A decomino in the magnetic field B = 1.5

· · ■ · ·
· ■ ■ ■ ·
· ■ ■ ■ ■
■ ■ · · ·

These unit squares have the origin at the picture's lower left corner. Bound the lowest eigenvalue λ₁ of the continuum (−i∇ − A)², with curl A = B and hard walls.

Bounds, including that on |A|, are rounded outwards (lower ones down, upper ones up). Percentages come from the printed bounds.

The flux is 1.5×10/2π = 2.39 quanta. Take A = B(0.1x − 0.5y + 0.6, 0.5x − 0.1y − 1.2).

hull corner | A/B | squared
(3, 4) | (−1.1, −0.1) | 1.22
(2, 4) | (−1.2, −0.6) | 1.8
(1, 3) | (−0.8, −1) | 1.64
(0, 1) | (0.1, −1.3) | 1.7
(0, 0) | (0.6, −1.2) | 1.8
(2, 0) | (0.8, −0.2) | 0.68
(5, 1) | (0.6, 1.2) | 1.8
(5, 2) | (0.1, 1.1) | 1.22

So |A| ≤ 1.35B, and by the triangle inequality no √λₙ moves faster than 1.35 per unit of B. If the bound so carried for level n exceeds Ritz value n − 1, Lehmann–Goerisch restores tight lower bounds below n. Each step thus spends at least one level. At B = 0, where Lehmann–Goerisch starts the chain from Liu's bound on a higher level, 3.1595 ≤ λ₁ ≤ 3.1600. Each row carries one bound to the next field, checks it against the Ritz value below it, and encloses λ₁ there.

at the old B | new B | carried bound | Ritz | λ₁
λ₁₈ ≥ 32.12 | 0.06 | (√32.12 − 0.081)² ≥ 31.20 | λ₁₇ ≤ 30.83 | 3.159 to 3.161
λ₁₇ ≥ 30.62 | 0.19 | (√30.62 − 0.1755)² ≥ 28.70 | λ₁₆ ≤ 28.30 | 3.163 to 3.164
λ₁₆ ≥ 28.02 | 0.22 | (√28.02 − 0.0405)² ≥ 27.59 | λ₁₅ ≤ 27.41 | 3.164 to 3.165
λ₁₅ ≥ 27.19 | 0.31 | (√27.19 − 0.1215)² ≥ 25.93 | λ₁₄ ≤ 25.71 | 3.169 to 3.170
λ₁₄ ≥ 25.53 | 0.43 | (√25.53 − 0.162)² ≥ 23.91 | λ₁₃ ≤ 23.73 | 3.177 to 3.179
λ₁₃ ≥ 23.49 | 0.53 | (√23.49 − 0.135)² ≥ 22.19 | λ₁₂ ≤ 22.00 | 3.187 to 3.188
λ₁₂ ≥ 21.82 | 0.63 | (√21.82 − 0.135)² ≥ 20.57 | λ₁₁ ≤ 20.43 | 3.198 to 3.200
λ₁₁ ≥ 20.35 | 0.74 | (√20.35 − 0.1485)² ≥ 19.03 | λ₁₀ ≤ 18.92 | 3.213 to 3.215
λ₁₀ ≥ 18.83 | 0.87 | (√18.83 − 0.1755)² ≥ 17.33 | λ₉ ≤ 17.26 | 3.234 to 3.235
λ₉ ≥ 17.18 | 0.99 | (√17.18 − 0.162)² ≥ 15.86 | λ₈ ≤ 15.72 | 3.256 to 3.257
λ₈ ≥ 15.66 | 1.13 | (√15.66 − 0.189)² ≥ 14.19 | λ₇ ≤ 14.12 | 3.285 to 3.287
λ₇ ≥ 13.99 | 1.24 | (√13.99 − 0.1485)² ≥ 12.90 | λ₆ ≤ 12.76 | 3.311 to 3.312
λ₆ ≥ 12.67 | 1.4 | (√12.67 − 0.216)² ≥ 11.17 | λ₅ ≤ 11.01 | 3.352 to 3.354
λ₅ ≥ 10.95 | 1.46 | (√10.95 − 0.081)² ≥ 10.42 | λ₄ ≤ 10.22 | 3.369 to 3.370
λ₄ ≥ 10.13 | 1.5 | (√10.13 − 0.054)² ≥ 9.789 | λ₃ ≤ 8.584 | 3.38089 to 3.38146

After 15 steps with 1906 quintic functions (5.4 s), 3.38089 ≤ λ₁ ≤ 3.38146, a width of 0.26% of the magnetic shift, which is about 3.38146 − 3.1595 = 0.22196. Also 6.039 ≤ λ₂ ≤ 6.042 and 8.570 ≤ λ₃ ≤ 8.584. The Landau bound λ₁ ≥ B reaches 44% of λ₁, and the diamagnetic bound, which is the field-free 3.1595, reaches 93%. Uncertified, the field-free state has the position covariance C ≈ [0.306, 0.007; 0.007, 0.171], so its shift B² det C/tr C ≈ 0.247 in the best linear gauge is 1.11 times the true one.